Casimir bounds for Fe₅ as a sulfide-bridged cubane with a dangling site

Sites 1, 2, 3, 4 are Fe²⁺ (s = 2); site 5 is Fe³⁺ (s = 5/2). H = Σ J Sᵢ·Sⱼ over 7 bonds (model values, cm⁻¹):
J = 150 on 1–2, 1–3, 1–4, 2–3, 2–4, 3–4, 4–5
Bound E₀, the lowest of its 3750 energies, by splitting H into solvable pieces.

Bounds are rounded outwards (lower ones down, upper ones up). Gaps, the slack and its shares come from the printed numbers.

If H is a sum of pieces, E₀ is at least the sum of their lowest eigenvalues. S(A) sums the spins on the sites A, so S(A)² = Σ s(s+1) + 2Σ Sᵢ·Sⱼ. Two such spins of sizes a and b, coupled to c (written a ⊗ b → c), have S(A)·S(B) = [c(c+1) − a(a+1) − b(b+1)]/2. Images are under the 6 symmetries generated by (2 3) and (1 2).

Minimizing each bond, E₀ ≥ −6×150×2×(2 + 1) − 150×2×(5/2 + 1) = −6450. That would need S₄·S(1,2,3,5) = −3×6 − 7 = −25, below its minimum −19.

A star is a site with some of its neighbours. A linear program shares the couplings among stars:
  150 S₄·S(1,2,3,5) ≥ −150×2×(17/2 + 1) = −2850
  75 S₁·S(2,3) ≥ −75×2×(4 + 1) = −750; likewise S₂·S(1,3) and S₃·S(1,2)
Pairs in several pieces get their full J: 2×75 = 150 on 1–2 (and pairs equivalent by symmetry). So E₀ ≥ −2850 − 3×750 = −5100. No weights do better: ⟨Sᵢ·Sⱼ⟩ = −5 on 1–2, 1–3, 2–3; −4 on 1–4, 2–4, 3–4; −7 on 4–5 obeys all such inequalities at this energy. But it makes S(1,2,3,4)² = 24 + 2×(−3×5 − 3×4) = −30, below its minimum 0.

Adding triangles and tetrahedra:
  75 S(1,2,3,4)² ≥ 0
  150 S₄·S₅ ≥ −150×2×(5/2 + 1) = −1050
Subtract the squares' s(s+1) terms, 300×6 = 1800. So E₀ ≥ −1050 − 1800 = −2850. Bicliques such as S(1,2)·S(3,4) gain nothing.

S(A)², S(B)² and S(A)·S(B) commute, so mixed pieces are solvable too, bonded or not:
  150 S₄·S(1,2,3,5) + 33.25 S(1,2,3,5)² is least at 2 ⊗ 9/2 → 5/2: 150×(−11) + 33.25×24.75 = −827.0625
  −66.5 S₅·S(1,2,3) + 41.75 S(1,2,3)² is least at 5/2 ⊗ 1 → 7/2: −66.5×2.5 + 41.75×2 = −82.75
Pairs in several pieces get their full J: 83.5 + 66.5 = 150 on 1–2; 66.5 − 66.5 = 0 on 1–5. Subtract the squares' s(s+1) terms, 225×6 + 33.25×8.75 = 1640.9375. So E₀ ≥ −827.0625 − 82.75 − 1640.9375 = −2550.75.

Any state's mean energy bounds E₀ from above. A collinear state with 2, 4 down frustrates 1–3, 2–4 and gives −750 − 4×600 + 2×600 = −1950. In a coupled state Sᵢ acts as gᵢS(A) (projection theorem), with g = 1 at first. Joining A to B adds the energy K times the product S(A)·S(B), where K = Σ J gᵢgⱼ over the bonds between them:
  Align S(2,5) to 9/2: g = 4/9 for s = 2 and 5/9 for s = 5/2.
  S₁ with S₃, 2 ⊗ 2 → 0: product (0 − 6 − 6)/2 = −6, K = 150, energy −900.
  S(2,5) with S₄, 9/2 ⊗ 2 → 5/2: product (8.75 − 24.75 − 6)/2 = −11, K = 150×(4/9) + 150×(5/9) = 150, energy −1650.
So E₀ ≤ −900 − 1650 = −2550, with S = 5/2 carried by S(2,4,5).

method | certified E₀ | relative gap to −2550.0
7 bonds | ≥ −6450.0 | 153%
+ 23 stars | ≥ −5100.0 | 100%
+ 5 triangles and tetrahedra | ≥ −2850.0 | 12%
+ 3 bicliques | ≥ −2850.0 | 12%
2 pieces as above | ≥ −2550.75 | 0.029%
best mixed pieces found (<0.1 s) | ≥ −2550.01 | <0.001%
SDP, ⟨O†O⟩ ≥ 0 for O linear in the spins (4 moments, <0.1 s) | ≥ −2886.9 | 13%
SDP, O quadratic (20 moments, <0.1 s) | ≥ −2568.8 | 0.74%
collinear | ≤ −1950.0 | 24%
coupled | ≤ −2550.0 | 0
diagonalization (blocks ≤ 76, <0.1 s) | −2550.001 to −2549.99 | <0.001%

Uncertified ⟨Sᵢ·Sⱼ⟩, averaged over images, in one of the degenerate ground states (coupled state in brackets): −2.67 (−2.00) on 1–2, −0.86 (−1.63) on 1–4, −6.43 (−6.11) on 4–5. The last split's slack, −2550 + 2550.75 = 0.75, divides among its pieces by how far their means in that state (from unrounded correlations) exceed their minima:
piece | mean | minimum | share with images
150 S₄·S(1,2,3,5) + 33.25 S(1,2,3,5)² | −826.313 | −827.0625 | 100%
−66.5 S₅·S(1,2,3) + 41.75 S(1,2,3)² | −82.75 | −82.75 | 0%